Shifting the density of three strictly correlated atoms on 7 sites of a Lieb lattice

A finite lattice model has three atoms, at most one per site. The sites are A (2,0), B (0,1), C (1,1), D (2,1), E (3,1), F (2,2), G (2,3):

      A
  B C D E
      F
      G

The soft-core pair energy 100/(1 + r⁶/64) is rounded to w = 98, 89, 50, 34, 11, 8 at squared distances r² = 1, 2, 4, 5, 8, 9. For 0 ≤ x ≤ 0.9 the mean occupations are ρ = A 1 − x, B x, C 0.2, D 0.4, E 0.1 + x, F 1 − x, G 0.3. A plan is a mixture of configurations (lists of occupied sites) with these means, and V(x) is the least mean repulsion of any plan.

The pair energies are
   B  C  D  E  F  G
A 34 89 98 89 50  8
B    98 50  8 34 11
C       98 50 89 34
D          98 98 50
E             89 34
F                98

Lower bounds. For a potential u on the sites, let c be the least of repulsion minus summed u over the 35 configurations. Averaging over a plan gives V(x) ≥ c + Σ u_i ρ_i(x), a line of slope u_B + u_E − u_A − u_F. Each u below is optimal at the stated x, and a configuration that attains c is in brackets.
1. At x = 0, u = (110, 0, 110, 128, 110, 148, 38) has c = 118 − 258 = −140 (ABF) and Σuρ = 353.6 − 148x, so V ≥ 213.6 − 148x.
2. At x = 0.9, u = (78, 38, 103, 103, 91, 78, 0) has c = 131 − 207 = −76 (ABE) and Σuρ = 226.9 − 27x, so V ≥ 150.9 − 27x.
3. Lines 1 and 2 cross at x ≈ 0.52, where u = (90, 0, 77, 128, 103, 103, 13) has c = 118 − 193 = −75 (ABF) and Σuρ = 273.8 − 90x, so V ≥ 198.8 − 90x.
4. Lines 1 and 3 cross at x ≈ 0.26, where u = (97, 0, 84, 128, 110, 135, 38) has c = 118 − 232 = −114 (ABF) and Σuρ = 322.4 − 122x, so V ≥ 208.4 − 122x.
5. Lines 2 and 3 cross at x ≈ 0.76, where u = (78, 0, 65, 103, 91, 78, 0) has c = 131 − 169 = −38 (ABE) and Σuρ = 219.3 − 65x, so V ≥ 181.3 − 65x.

Upper bounds. At both ends, and wherever the highest line changes, a plan attains it:
x = 0: 0.4 ADF + 0.3 AFG + 0.2 ACF + 0.1 AEF costs 0.4·246 + 0.3·156 + 0.2·228 + 0.1·228 = 213.6.
Lines 1 and 4, x = 5.2/26 = 0.2: 0.4 ADF + 0.2 ABF + 0.2 CEG + 0.1 AEF + 0.1 AFG costs 0.4·246 + 0.2·118 + 0.2·118 + 0.1·228 + 0.1·156 = 184.
Lines 4 and 3, x = 9.6/32 = 0.3: 0.4 ADF + 0.2 ABF + 0.2 CEG + 0.1 AEG + 0.1 BEF costs 0.4·246 + 0.2·118 + 0.2·118 + 0.1·131 + 0.1·131 = 171.8.
Lines 3 and 5, x = 17.5/25 = 0.7: 0.4 BDE + 0.2 ABF + 0.2 CEG + 0.1 AEG + 0.1 BEF costs 0.4·156 + 0.2·118 + 0.2·118 + 0.1·131 + 0.1·131 = 135.8.
Lines 5 and 2, x = 30.4/38 = 0.8: 0.4 BDE + 0.2 CEG + 0.1 ABE + 0.1 ABF + 0.1 BEF + 0.1 BEG costs 0.4·156 + 0.2·118 + 0.1·131 + 0.1·118 + 0.1·131 + 0.1·53 = 129.3.
x = 0.9: 0.4 BDE + 0.2 BEG + 0.1 ABE + 0.1 BCE + 0.1 BEF + 0.1 CEG costs 0.4·156 + 0.2·53 + 0.1·131 + 0.1·156 + 0.1·131 + 0.1·118 = 126.6.
Mixing neighbouring plans attains it in between, so V is exact throughout. Its greatest sag below its end-to-end chord is 12.8, and relative to that the largest gap was 119% with 2 lines and 12% with 3 or 4.

At a kink two potentials are optimal, so their difference stops a combination of counts n from fluctuating:
x | slope | in every optimal plan
0.2 | −148 → −122 | 2n(C) + n(AF) = 2
0.3 | −122 → −90 | 7n(BD) − 18n(G) − 25n(F) = −18, and also n(FG) = 1
0.7 | −90 → −65 | 12n(B) − n(G) − 13n(DF) = −1, and also n(BG) = 1
0.8 | −65 → −27 | n(BC) = 1
For any bias b between −65 and −27, V(x) − bx is least at x = 0.8.